Closed-form bounds for a C₁₄H₁₄ hydrocarbon with one hexagon in the Hubbard model

The molecule is C₁₄H₁₄, with the SMILES C=CC(C=C)=CC1=CC(=C)C=CC1=C. Its 14 carbons, numbered in that order, have one π orbital each, and the 14 bonds are 1–2–3–4–5, 6–7–8–9–10, 11–12–13–14, 3–6, 7–13 and 9–11. The Hamiltonian is H = −t Σ hᵢⱼ + U Σ nᵢ↑nᵢ↓, where hᵢⱼ = Σσ (c†ᵢσ cⱼσ + h.c.) hops along a bond. Here t = 1 and U = 3, so energies are in units of t.

We bracket E₀, the lowest energy of this finite lattice model with 14 π electrons, from the bond graph and its spectrum. Working figures are rounded, while bounds come from interval arithmetic.

Bounds are rounded outwards (lower ones down, upper ones up), and working figures to the nearest. Gaps and percentages come from the printed bounds.

The graph is bipartite, with the seven atoms 1, 3, 5, 7, 9, 12 and 14 on one sublattice and seven on the other, so by Lieb's theorem the ground state has spin 0. Its adjacency matrix A has no zero eigenvalues, and the eigenvalues are ±x, where y = x² solves y⁷ − 14y⁶ + 73y⁵ − 179y⁴ + 215y³ − 118y² + 23y − 1 = 0. So x = 2.29929, 1.93185, 1.50297, 1.18080, 1, 0.51764 and 0.24506. Dropping the repulsion gives E₀ ≥ −2Σx ≥ −17.356.

At half filling the repulsion equals 1.5Σ(nᵢ − 1)². Shared equally among each atom's bonds, it leaves 14 dimers, whose lowest states are singlets at w/2 − √(w²/4 + 4), with w the mean of 3/degree over the two ends.

degrees | bonds | w | energy ≥
1 and 2 | 2 | 9/4 | −1.1697
1 and 3 | 2 | 2 | −1.2361
2 and 2 | 1 | 3/2 | −1.3861
2 and 3 | 8 | 5/4 | −1.4704
3 and 3 | 1 | 1 | −1.5616

These add up to −19.5225, worse than dropping the repulsion. Give each atom all of its repulsion and half of each hop. Its d neighbours act as one orbital with hopping √d/2, so that star's lowest energy is 0.75 − √(0.5625 + d). With four of degree 1, six of degree 2 and four of degree 3, E₀ ≥ −4×0.5000 − 6×0.8508 − 4×1.1375 = −11.6548.

Langer and Mattis's bound splits H − 10.5 by spin, into two copies of Tσ + 0.75Σsᵢ(nᵢσ − ½), where Tσ is one spin's hopping and sᵢ = 2nᵢ,−σ − 1 = ±1 is conserved. With s the diagonal matrix of those signs, each is at least −½tr√(A² + 0.5625 − 0.75(As + sA)). Changing sign on one sublattice reverses only the last term, so by concavity it can be dropped:
E₀ ≥ 10.5 − tr√(A² + 0.5625) ≈ 10.5 − 2(2.4185 + 2.0723 + 1.6797 + 1.3989 + 1.2500 + 0.9113 + 0.7890) = −10.5394, and the certified bound is E₀ ≥ −10.540.

For upper bounds, let the two spins fill the negative levels of −A with opposite staggered potentials ±Δ. At Δ = 1, with ω = √(x² + Δ²), each eigenvalue ±x contributes −x²/ω to the hopping energy and Δ/ω to the total staggered moment.

x | eigenvalues | ω | x²/ω | Δ/ω
2.29929 | 2 | 2.507 | 2.109 | 0.399
1.93185 | 2 | 2.175 | 1.716 | 0.460
1.50297 | 2 | 1.805 | 1.251 | 0.554
1.18080 | 2 | 1.547 | 0.901 | 0.646
1.00000 | 2 | 1.414 | 0.707 | 0.707
0.51764 | 2 | 1.126 | 0.238 | 0.888
0.24506 | 2 | 1.030 | 0.058 | 0.971

The hopping energy is −13.960, and the moment per atom is m = 0.6607. Each atom's double occupancy is (1 − mᵢ²)/4, and uneven moments only lower the total, so this spin-density wave's repulsion is at most 10.5(1 − m²) ≈ 5.916, and E₀ ≤ −8.043. A self-consistent unrestricted determinant reaches −8.148, with |n↑ − n↓| = 0.82 (10), 0.81 (14), 0.77 (1, 5), 0.66 (6), 0.64 (8), 0.62 (2, 4, 11), 0.61 (12), 0.52 (3), 0.50 (7, 13) and 0.49 (9) on the atoms in brackets.

The free determinant Φ can also be mixed with Σ(nᵢ↑ − ½)(nᵢ↓ − ½)Φ. Φ's bond orders pᵢⱼ = (sign A)ᵢⱼ are 0.888 (1–2), 0.437 (2–3), 0.704 (3–6), 0.495 (6–7), 0.705 (7–8), 0.399 (7–13), 0.483 (8–9), 0.743 (9–10), 0.443 (9–11), 0.817 (11–12), 0.455 (12–13) and 0.783 (13–14) up to symmetry. Before rounding, they have Σp⁴ = 3.2685 over all pairs and Σp³ = 4.1818 over bonds. By Wick's theorem the new state has norm² v = (14 + 2×3.2685)/16 = 1.2836, and lies (17.3552 + 2×4.1818)/(4v) = 5.0091 above Φ. This two-state mixture has about −6.8552 + 2.50455 − √(2.50455² + 9v), and gives E₀ ≤ −8.572.

A product of singlets puts the six-electron ground state on the hexagon {7, 8, 9, 11, 12, 13} (at most −4.4333) and the two-electron one on 1–2, 3–6 and 4–5 (1.5 − √6.25 = −1.0000 each), and leaves one electron on each of atoms 10 and 14. The other five bonds average to zero, so E₀ ≤ −7.433.

With the two-state mixture, −10.540 ≤ E₀ ≤ −8.572, a gap of 23% of that state's binding energy from separate atoms. Redoing the closed-form constructions at other U, with Δ retuned (to 0, the free determinant, for U ≤ 1), gives:

U | E₀ ≥ | ≤ spin-density wave | ≤ two-state mixture | ≤ product of singlets | gap to the best of these
0.5 | −15.750 | −15.605 | −15.668 | −12.571 | 0.52%
1 | −14.395 | −13.855 | −14.099 | −11.285 | 2.1%
2 | −12.219 | −10.497 | −11.228 | −9.117 | 8.8%
4 | −9.211 | −6.402 | −6.028 | −6.153 | 44%
8 | −5.939 | −3.416 | 3.747 | −3.464 | 71%
16 | −3.327 | −1.739 | 22.851 | −1.798 | 85%